The mixture A₅B₂ in a one-dimensional trap, with contact forces

Five bosons A of mass 3 and two bosons B of mass 2 move in ℝ, each with p²/2m + ½mx² (ħ = ω = 1). A pair at distance r has V = 0 for AA, V = 0.4δ(r) for AB and V = −0.1δ(r) for BB. E is the ground-state energy.

Bounds, including those on the pairs' levels, are rounded outwards (lower ones down, upper ones up). The gap and its percentage come from the printed numbers.

The total mass is 15 + 4 = 19. Post's identity makes H − 1/2 a sum of pair terms ½wp² + ½kr² + V, with k = mm′/19 and w = (m + m′)²/(19mm′). For gδ(r) the lowest level is η√(wk), where 2Γ(¾ − η/2)/Γ(¼ − η/2) = −γ and γ = g/(w³k)^¼.
pair | number | k | w | √(wk) | γ | η | level ≥
AA | 10 | 9/19 | 4/19 | 0.31579 | 0 | 0.50000 | 0.1578
AB | 10 | 6/19 | 25/114 | 0.26316 | 1.66508 | 1.03312 | 0.2718
BB | 1 | 4/19 | 4/19 | 0.2105 | −0.4750 | 0.1761 | 0.0370
So E ≥ 0.5 + 10 × 0.1578 + 10 × 0.2718 + 0.0370 = 4.8330.

The internal kinetic energy of A₅ and B₂ can be reshared, since any normalized mix of pᵢ − P/N, pⱼ − P′/N′ and two species' relative momentum is conjugate to r, with P and P′ their total momenta. A share s from N bosons of total mass M gives like pairs w = 4s/M, and n unlike pairs √w = Σ√(s(N − 1)²/Mn) + √((M + M′)²/19MM′n). A gives 0.72 (was 15/19) to AA and 0.28 (was 4/19) to AB; B gives 0.73 (was 15/19) to AB and 0.27 (was 4/19) to BB (20 ms to optimize).
pair | w, rounded down | √(wk) | γ | η | level ≥
AA | 0.72 × 4/15 ≥ 0.19200 | 0.30157 | 0 | 0.50000 | 0.1507
AB | [√(0.28 × 8/75) + √(0.73 × 1/40) + √(19/600)]² ≥ 0.23606 | 0.2730 | 1.576 | 1.0177 | 0.2778
BB | 0.27 × 1 ≥ 0.27000 | 0.2384 | −0.3941 | 0.2399 | 0.0571
Now E ≥ 0.5 + 10 × 0.1507 + 10 × 0.2778 + 0.0571 = 4.8421.

From above take exp(−½Σar²), with a = 0.49 for AA, 0.13 for AB and 0.31 for BB. A pair has ⟨r²⟩ = (1/2)R and ⟨δ⟩ = 1/√(πR), where R is its resistance in a network of conductances a. Modes within A have stiffness 5 × 0.49 + 2 × 0.13 = 2.71 and within B have stiffness 5 × 0.13 + 2 × 0.31 = 1.27. Energies are rounded up.
pair | R | (1/4)a(1/m + 1/m′) | (1/4)kR | ⟨V⟩ | all such pairs
AA | 2/2.71 ≈ 0.7380 | 0.0817 | 0.0874 | 0 | 1.6910
AB | (4/5)/2.71 + (1/2)/1.27 + 1/1.300 ≈ 1.458 | 0.0271 | 0.1152 | 0.1869 | 3.2920
BB | 2/1.27 ≈ 1.575 | 0.0775 | 0.0829 | −0.0449 | 0.1155
With the centre of mass, E ≤ 5.5985.

So 4.8421 ≤ E ≤ 5.5985. The gap 0.7564 is 40% of the trial state's Σ|⟨V⟩| = 1.91, and resharing gained little. Gaussians of the unrounded widths overshoot the reshared levels by totals of 0.0174 for AA, 0.6477 for AB and 0.0238 for BB, leaving 0.0675 for the trial state's extra kinetic energy and rounding. Repulsion wins, as E is above the free 3.5.

Changing only AB gives:
V for AB | A's share to AB | Post | reshared | upper
−0.4δ(r) | 0.74 | −1.327 | −0.305 | 0.478
0.2δ(r) | 0.2 | 4.340 | 4.349 | 4.597
0.8δ(r) | 0.41 | 5.307 | 5.371 | 7.300